Casimir inequalities for a spin-(1, ½, ½) Heisenberg strip with three sites, four squares and eight hexagons per cell

Each cell n ∈ ℤ has spins aₙ, bₙ and cₙ of lengths 1, ½ and ½ (ħ = 1), and

H = Σₙ [aₙ·bₙ − aₙ·cₙ − aₙ·aₙ₊₁ + bₙ·bₙ₊₁ − bₙ·cₙ₊₁ + cₙ·aₙ₊₂].

Bound the ground-state energy per cell, e, in exact rationals by adding angular momenta.

Bounds and percentage ranges are rounded outwards (lower ends down, upper ends up), but a fraction's decimal after ≈ is rounded to the nearest. The gap and percentages come from the printed bounds.

Averaged over n, let x = ⟨aₙ·bₙ⟩, y = ⟨aₙ·cₙ⟩, z = ⟨aₙ·aₙ₊₁⟩, u = ⟨bₙ·bₙ₊₁⟩, v = ⟨bₙ·cₙ₊₁⟩ and w = ⟨cₙ·aₙ₊₂⟩, so that e = x − y − z + u − v + w. A block here is two groups of spins, with one coupling inside each and one between them. The pairs in a group of total length A add up to [A(A + 1) − Σs(s + 1)]/2, and groups of lengths A ≥ B have a scalar product in [−B(A + 1), AB]. A block's lowest level is a linear inequality on the means, and a linear program combines these.

Single bonds give x ≥ −1, y ≤ 1/2, z ≤ 1, u ≥ −3/4, v ≤ 1/4 and w ≥ −1, so e ≥ −1 − 1/2 − 1 − 3/4 − 1/4 − 1 = −9/2 = −4.5.

Blocks of three spins:
- b₂·(b₁ + a₂) ≥ −½×(3/2 + 1), so x + u ≥ −5/4 (the last optimum had −7/4).
Then e = (x + u) − y − z − v + w ≥ −5/4 − 1/2 − 1 − 1/4 − 1 = −4. An optimal point is x = −1, y = 1/2, z = 1, u = −1/4, v = 1/4, w = −1. Such blocks of four, five or six gain nothing in x, y, z, u, v and w alone.

Bring in the uncoupled p = ⟨bₙ·aₙ₊₁⟩, which must cancel in the end:
- With a₁ + b₁ of length ½ or 3/2, −3 a₂·(a₁ + b₁) + 2 a₁·b₁ is at least −3/2 − 2 = −7/2 or −9/2 + 1 = −7/2, so 2x − 3z − 3p ≥ −7/2.
- With b₁ + b₂ of length 0 or 1, a₂·(b₁ + b₂) + 2 b₁·b₂ is at least 0 − 3/2 = −3/2 or −2 + 1/2 = −3/2, so x + 2u + p ≥ −3/2.
- With b₁ + a₂ of length ½ or 3/2, −3 c₂·(b₁ + a₂) + b₁·a₂ is at least −3/4 − 1 = −7/4 or −9/4 + 1/2 = −7/4, so −3y − 3v + p ≥ −7/4.
- b₂·(b₁ + b₃) ≥ −½×(1 + 1), so u ≥ −1/2.
Then e = (4/15)(2x − 3z − 3p) + (7/15)(x + 2u + p) + (1/3)(−3y − 3v + p) − (1/5)z + (1/15)u + w ≥ −14/15 − 7/10 − 7/12 − 1/5 − 1/30 − 1 = −69/20 = −3.45. An optimal point is x = −2/5, y = 1/2, z = 1, u = −1/2, v = 1/20, w = −1, p = −1/10.

Bring in the uncoupled q = ⟨bₙ·cₙ⟩ and r = ⟨cₙ·cₙ₊₁⟩, which must cancel in the end:
- With b₁ + a₂ + b₂ of length 0, 1 or 2, −2 c₂·(b₁ + a₂ + b₂) + b₁·a₂ + b₁·b₂ + a₂·b₂ is at least 0 − 7/4 = −7/4, −1 − 3/4 = −7/4 or −2 + 5/4 = −3/4, so x − 2y + u − 2v + p − 2q ≥ −7/4.
- b₂·(b₁ + a₂ + b₃) ≥ −½×(2 + 1), so x + 2u ≥ −3/2.
- With b₁ + a₂ of length ½ or 3/2, 3 b₂·(b₁ + a₂) + b₁·a₂ is at least −9/4 − 1 = −13/4 or −15/4 + 1/2 = −13/4, so 3x + 3u + p ≥ −13/4.
- With c₁ + c₂ + a₃ of length 0, 1 or 2, −a₂·(c₁ + c₂ + a₃) + c₁·c₂ + c₁·a₃ + c₂·a₃ is at least 0 − 7/4 = −7/4, −1 − 3/4 = −7/4 or −2 + 5/4 = −3/4, so −y − z + w + r ≥ −7/4.
- With b₁ + c₁ of length 0 or 1, −2 c₂·(b₁ + c₁) + b₁·c₁ is at least 0 − 3/4 = −3/4 or −1 + 1/4 = −3/4, so −2v + q − 2r ≥ −3/4.
Then e = (1/6)(x − 2y + u − 2v + p − 2q) + (1/9)(2x − 3z − 3p) + (5/27)(x + 2u) + (1/27)(x + 2u + p) + (7/54)(3x + 3u + p) + (2/3)(−y − z + w + r) + (1/3)(−2v + q − 2r) + (1/3)w ≥ −7/24 − 7/18 − 5/18 − 1/18 − 91/216 − 7/6 − 1/4 − 1/3 = −86/27 ≈ −3.1852. An optimal point is x = −2/3, y = 1/6, z = 13/18, u = −5/12, v = 23/108, w = −1, p = 0, q = −5/108, r = 5/36.

All two-group blocks of up to six among nine consecutive spins (ordered a₁, b₁, c₁, a₂, …), with 24 unknowns, give e ≥ −3.0111 from 21 inequalities, a separate certificate that is not printed. The uncoupled p, q and r were picked with hindsight, by trying subsets of the means in this program's certificate.

From above, take products of blocks in which two groups at full length are coupled to their least total spin. The projection theorem gives the moments, and a bond between blocks has their product. Periods of 1, 2 and 3 cells were searched.
- Single spins, repeated every cell: point a₁ up and b₁, c₁ down. Then x = −1/2, y = −1/2, z = 1, u = 1/4, v = 1/4 and w = −1/2, so e ≤ −3/2 = −1.5.
- Pairs, repeated every three cells: couple a₃ with c₁ to total spin ½, pointing up, so that ⟨c₁·a₃⟩ = −1, ⟨aᶻ₃⟩ = 2/3 and ⟨cᶻ₁⟩ = −1/6; likewise a₅ with c₃, pointing up; couple b₂ with b₃ to a singlet, so that ⟨b₂·b₃⟩ = −3/4; point a₁ up and b₁, c₂ down. Then x = (−1/2 + 2×0)/3 = −1/6, y = (−1/6 − 1/3 − 1/9)/3 = −11/54, z = (2×2/3 + 4/9)/3 = 16/27, u = (2×0 − 3/4)/3 = −1/4, v = (1/4 + 2×0)/3 = 1/12 and w = (−2×1 − 1/2)/3 = −5/6, so e ≤ −31/18 ≈ −1.7222.
- Up to four spins, repeated every cell: couple c₁ + b₃ (spin 1) with a₃ to a singlet, so that, for example, ⟨c₁·a₃⟩ = −1. Then x = −1, y = 0, z = 0, u = 0, v = 0 and w = −1, so e ≤ −2.

Numerically, locally translation-invariant density matrices on 9 spins certify e ≥ −2.465 (0.4 s for the best cluster tried), and a matrix-product state of bond dimension 32 certifies e ≤ −2.341 (3 s). The gap between the rational bounds −3.0111 (from all two-group blocks) and −2 is 1.01, about 43% of |e| ≈ 2.341. By the numerical bounds, the rational lower bound's own error is 54 to 67% of that gap.

The matrix-product state has x = −0.930, y = 0.200, z = 0.310, u = 0.040, v = 0.069, w = −0.872, p = −0.111, q = −0.119 and r = 0.064 (uncertified). Its excess over −86/27 is the sum of each inequality's slack times its multiplier:

inequality | slack | multiplier | product
x − 2y + u − 2v + p − 2q ≥ −7/4 | 0.449 | 1/6 | 0.075
2x − 3z − 3p ≥ −7/2 | 1.043 | 1/9 | 0.116
x + 2u ≥ −3/2 | 0.650 | 5/27 | 0.120
x + 2u + p ≥ −3/2 | 0.539 | 1/27 | 0.020
3x + 3u + p ≥ −13/4 | 0.469 | 7/54 | 0.061
−y − z + w + r ≥ −7/4 | 0.432 | 2/3 | 0.288
−2v + q − 2r ≥ −3/4 | 0.365 | 1/3 | 0.122
w ≥ −1 | 0.128 | 1/3 | 0.043

These products, from the rounded means, add up to 0.845.